A wire network of five cells at flux 1/3 per square

· 1 1 1 1
2 1 3 1 1
4 5 3 · ·

Equal digits mark the unit squares of one cell, and thin wires follow the cells' outlines. With f = 1/3 flux quanta per square, bound the lowest eigenvalue λ of (−i d/ds − a)², where a is the vector potential along a wire and junctions are Kirchhoff. In a superconductor, λ sets the Little–Parks shift of Tc.

Bounds are rounded outwards (lower ones down, upper ones up). Percentages come from the printed bounds.

From the picture's lower left corner, the junctions are at A(1, 2), B(0, 1), C(1, 1), D(2, 1), E(3, 1), F(1, 0), G(2, 0). A ring of length P whose flux is δ from an integer costs at least (2πδ/P)². Share out each wire's kinetic energy among rings:

cells enclosed | wires | P | flux | level | share | share×level ≥
1 | AC AE CD DE | 14 | 7/3 | π²/441 | 1/4 | 0.0055
2 | AB AC BC | 4 | 1/3 | π²/36 | 1/4 | 0.0685
3 | DE DG EG | 6 | 2/3 | π²/81 | 1/4 | 0.0304
4 | BC BF CF | 4 | 1/3 | π²/36 | 1/4 | 0.0685
5 | CD CF DG FG | 4 | 1/3 | π²/36 | 1/4 | 0.0685
1, 2 | AB AE BC CD DE | 16 | 8/3 | π²/576 | 1/4 | 0.0042
1, 3, 5 | AC AE CF EG FG | 14 | 10/3 | π²/441 | 1/2 | 0.0111

No wire's shares may exceed 1 in all, and each wire collects share×level from every ring through it. The phase θ is for later.

wire | cells beside it | ℓ | θ = 2πf∫x dy | share used | cost per probability
AB | 2 | 2 | 0 | 1/2 | 0.0685 + 0.0042 = 0.0727
AC | 1, 2 | 1 | −2π/3 | 1 | 0.0055 + 0.0685 + 0.0111 = 0.0851
AE | 1 | 9 | −6π | 1 | 0.0055 + 0.0042 + 0.0111 = 0.0208
BC | 2, 4 | 1 | 0 | 3/4 | 0.0685 + 0.0685 + 0.0042 = 0.1412
BF | 4 | 2 | 0 | 1/4 | 0.0685
CD | 1, 5 | 1 | 0 | 3/4 | 0.0055 + 0.0685 + 0.0042 = 0.0782
CF | 4, 5 | 1 | −2π/3 | 1 | 0.0685 + 0.0685 + 0.0111 = 0.1481
DE | 1, 3 | 3 | −2π/3 | 3/4 | 0.0055 + 0.0304 + 0.0042 = 0.0401
DG | 3, 5 | 1 | −4π/3 | 1/2 | 0.0304 + 0.0685 = 0.0989
EG | 3 | 2 | −2π | 3/4 | 0.0304 + 0.0111 = 0.0415
FG | 5 | 1 | 0 | 3/4 | 0.0685 + 0.0111 = 0.0796

The cheapest wire bounds the whole, so λ ≥ 0.0208, set by AE. From above, London's trial state has constant modulus. If its phase winds (2, 0, 1, 1, 0) times around the cells, its loop currents 2πj obey Kirchhoff's equations, with lengths as resistances and winding − flux as the source:

14j₁ − j₂ − 3j₃ − j₅ = 2 − 7/3
−j₁ + 4j₂ − j₄ = −1/3
−3j₁ + 6j₃ − j₅ = 1 − 2/3
−j₂ + 4j₄ − j₅ = 1 − 1/3
−j₁ − j₃ − j₄ + 4j₅ = −1/3

Thus j = (−15, −35, 24, 93, −29)/654, and Σj×(right side) = 289/1962. Times 4π², over the total length 24, this gives λ ≤ 0.2423. The windings (2, 0, 1, 0, 0) give the next-lowest value, 0.2508.

Solving on each wire gives an exact count. The levels below k² number Σ⌊kℓ/π⌋ plus the negative pivots of the Hermitian matrix with diagonal Σ cot kℓ and off-diagonals −Σexp(iθ)/sin kℓ.

Here every kℓ is below π, so only the pivots count.

k | pivots, A to G | count
0.2646 | 4.35, 6.21, 9.63, 6.85, 0.735, 7.18, 0.027 | 0
0.2647 | 4.34, 6.20, 9.62, 6.84, 0.730, 7.18, −0.014 | 1

The count gives 0.070013 ≤ λ ≤ 0.070067. The rings reach 30% of that upper bound, and London's exceeds it by 246%.

The three methods at this and other fields:

flux f | rings' bound, best shares | λ | London's bound | windings
1/20 | 0.0204 | 0.0330 to 0.0331 | 0.0380 | (0, 0, 0, 0, 0)
1/10 | 0.0150 | 0.0315 to 0.0316 | 0.0360 | (1, 0, 0, 0, 0)
1/5 | 0.0310 | 0.0679 to 0.0680 | 0.144 | (2, 0, 0, 0, 0)
3/10 | 0.0246 | 0.0677 to 0.0678 | 0.197 | (2, 0, 1, 0, 0)
1/3 | 0.0219 | 0.070013 to 0.070067 | 0.243 | (2, 0, 1, 1, 0)
2/5 | 0.0279 | 0.0641 to 0.0642 | 0.214 | (3, 0, 1, 1, 0)
1/2 | 0.0479 | 0.0643 to 0.0644 | 0.246 | (4, 0, 1, 1, 0)